Bose–Hubbard model on the plane of coupled ladders at filling 1/3

Each site of the infinite plane of coupled ladders (a square lattice whose horizontal bonds are, column by column, rungs and links) holds any number of bosons, n = b†b. A site has 2 leg bonds, 1 rung bond and 1 link bond.
H = −Σ_leg K_ij − ½ Σ_rung K_ij − ½ Σ_link K_ij + Σ u_i, with K_ij = b_i†b_j + h.c. and u = 10n(n − 1).
Bound e, the lowest energy per site at mean density ⟨n⟩ = 1/3.

Bounds and percentage ranges are rounded outwards (lower ends down, upper ends up). Gaps and other percentages come from the printed numbers.

Anderson's bound writes H as a sum of overlapping cluster Hamiltonians h, each at least its lowest level. A chemical potential handles the density: replacing u by v = u + 3n shifts e by 1. Each h conserves N = Σ n, so small N can be diagonalized (levels at or near the minimum are rounded down, to certified floors). For the tail of large N, h is bounded by a sum of one-site floors, since ±K_ij ≤ n_i + n_j.
A leg bond has h = −K₁₂ + (1/3)(v₁ + v₂). On |1, 1⟩, |2, 0⟩ (symmetrized) it is [2, −2; −2, 26/3]. For N = 0…2 the lowest levels are 0, −0.0001, 1.446. For whole n the floor is (10/3)n² − (10/3)n ≥ 0 on each end, so h ≥ 0 for all N.
A rung bond has 1/2 times the h of a leg bond.
A link bond has 1/2 times the h of a leg bond.
So e ≥ −1 − 0.0001 + 1/2 × (−0.0001) + 1/2 × (−0.0001) ≥ −1.001.

For the star of bonds around a site, let h be 0.51u + 0.96n at the centre, plus the mean of 0.29u + 0.59n − K over its 2 leg neighbours, plus 0.1u + 0.13n − 0.25K for its rung neighbour, plus 0.1u + 0.13n − 0.25K for its link neighbour. For N = 0…5 the lowest levels are 0, −0.2605, −0.2601, −0.125, 0.187, 1.144. For whole n the floor is 5.1n² − 5.64n ≥ 2n − 2.54 on the centre, 1.45n² − 1.655n ≥ 2n − 2.205 on each of 2 tips, n² − 1.12n ≥ 2n − 2.24 on one tip and n² − 1.12n ≥ 2n − 2.24 on one tip, so h ≥ 2N − 11.43, which is at least 0.57 from N = 6 on. The stars add up to H with u replaced by u + 1.81n, so e ≥ −181/300 − 0.2605 ≥ −0.864.

Trial states bound e from above. The best Gutzwiller product of one-site states that was found has probabilities P(0), P(1), … ≈ 0.669, 0.328, 0.003, <0.001, … with |⟨b⟩| = 0.51. From its unrounded amplitudes, on-site energy 0.056 and hopping −0.784 give e ≤ −0.728. Products of clusters of 2 sites, holding 1/2 of the leg bonds, give −0.744. Those of 4 sites, holding 3/4 of the leg bonds, give −0.754.

In the table, a cluster's bonds first have equal weights within a class, each with its share of its ends. Then each u, n and bond gets its own weight. The chemical potential is optimized for every entry. Sectors up to the listed N are certified one by one, on symmetric states, which hold the lowest level by Perron–Frobenius. A double star is a bond and every bond that touches it. 'With all neighbours' adds every adjacent site, and all bonds among them. Gaps from the reweighted bounds to −0.754 are relative to T = 0.801, the size of the hopping energy in the cluster product.
clusters | sites | N ≤ | states in the largest sector | e ≥ (equal) | e ≥ (reweighted) | gap | seconds
bonds | 2, 2, 2 | 24 | 13 | −1.001 | −1.001 | 31% | 0.2
4-rings | 4, 4 | 5 | 14 | −0.897 | −0.897 | 18% | 0.06
stars | 5 | 6 | 130 | −0.866 | −0.864 | 14% | 0.1
two 4-rings on one bond | 6, 6, 6 | 7 | 396 | −0.878 | −0.864 | 14% | 0.7
double stars | 8, 8, 8 | 9 | 5720 | −0.848 | −0.831 | 9.6% | 2
bonds with all neighbours | 8, 8, 8 | 9 | 5720 | −0.847 | −0.829 | 9.4% | 2

Once averaged over the lattice's symmetries, a state has the same ⟨n⟩, ⟨u⟩ and ⟨K⟩ throughout each class, and reweighting exploits that. The optimum of the equally weighted bonds with all neighbours has these uncertified averages (leaving out two clusters whose bonds' best weights are nearly 0, where any missing share lies):
part | averages | its best share of the class's u or K
α: 2 sites of degree 4 | ⟨n⟩ = 0.34, ⟨u⟩ = 0.038 | 0.60
β: 2 sites of degree 1 | ⟨n⟩ = 0.35, ⟨u⟩ = 0.023 | 0.14
γ: 2 sites of degree 2 | ⟨n⟩ = 0.41, ⟨u⟩ = 0.028 | 0.12
δ: 2 sites of degree 2 | ⟨n⟩ = 0.41, ⟨u⟩ = 0.028 | 0.12
1 leg bond α–α | ⟨K⟩ = 0.57 | 0.44
2 leg bonds α–β | ⟨K⟩ = 0.64 | 0.45
2 rung bonds α–γ | ⟨K⟩ = 0.51 | 0.98
2 link bonds α–δ | ⟨K⟩ = 0.51 | 0.98
1 leg bond γ–γ | ⟨K⟩ = 0.79 | 0.05
1 leg bond δ–δ | ⟨K⟩ = 0.79 | 0.05
After reweighting, ⟨u⟩ = 0.036 on sites, ⟨K⟩ = 0.59 on leg bonds, ⟨K⟩ = 0.54 on rung bonds and ⟨K⟩ = 0.54 on link bonds. Leaving the weights of n, of u or of the bonds unoptimized gives −0.839, −0.835 or −0.841. With all weights free, also making equivalent sites agree on every P(n) up to n = 4 adds nothing visible. Thus −0.829 ≤ e ≤ −0.754, and the Gutzwiller bound is too high by 3.2% to 13% of T.

With the hopping scaled by s, using reweighted bonds with all neighbours:
s | e ≥ | Gutzwiller e ≤ | its largest |⟨b⟩|
1/4 | −0.200 | −0.170 | 0.48
1/2 | −0.405 | −0.349 | 0.49
3/4 | −0.615 | −0.535 | 0.50
5/4 | −1.046 | −0.927 | 0.52
3/2 | −1.267 | −1.131 | 0.53
2 | −1.717 | −1.554 | 0.54
As e is concave in s, the true hopping energy at s = 1 is at least (−1.717 + 0.754)/1 = −0.963 and at most (−0.754 + 0.2)/0.75 < −0.738.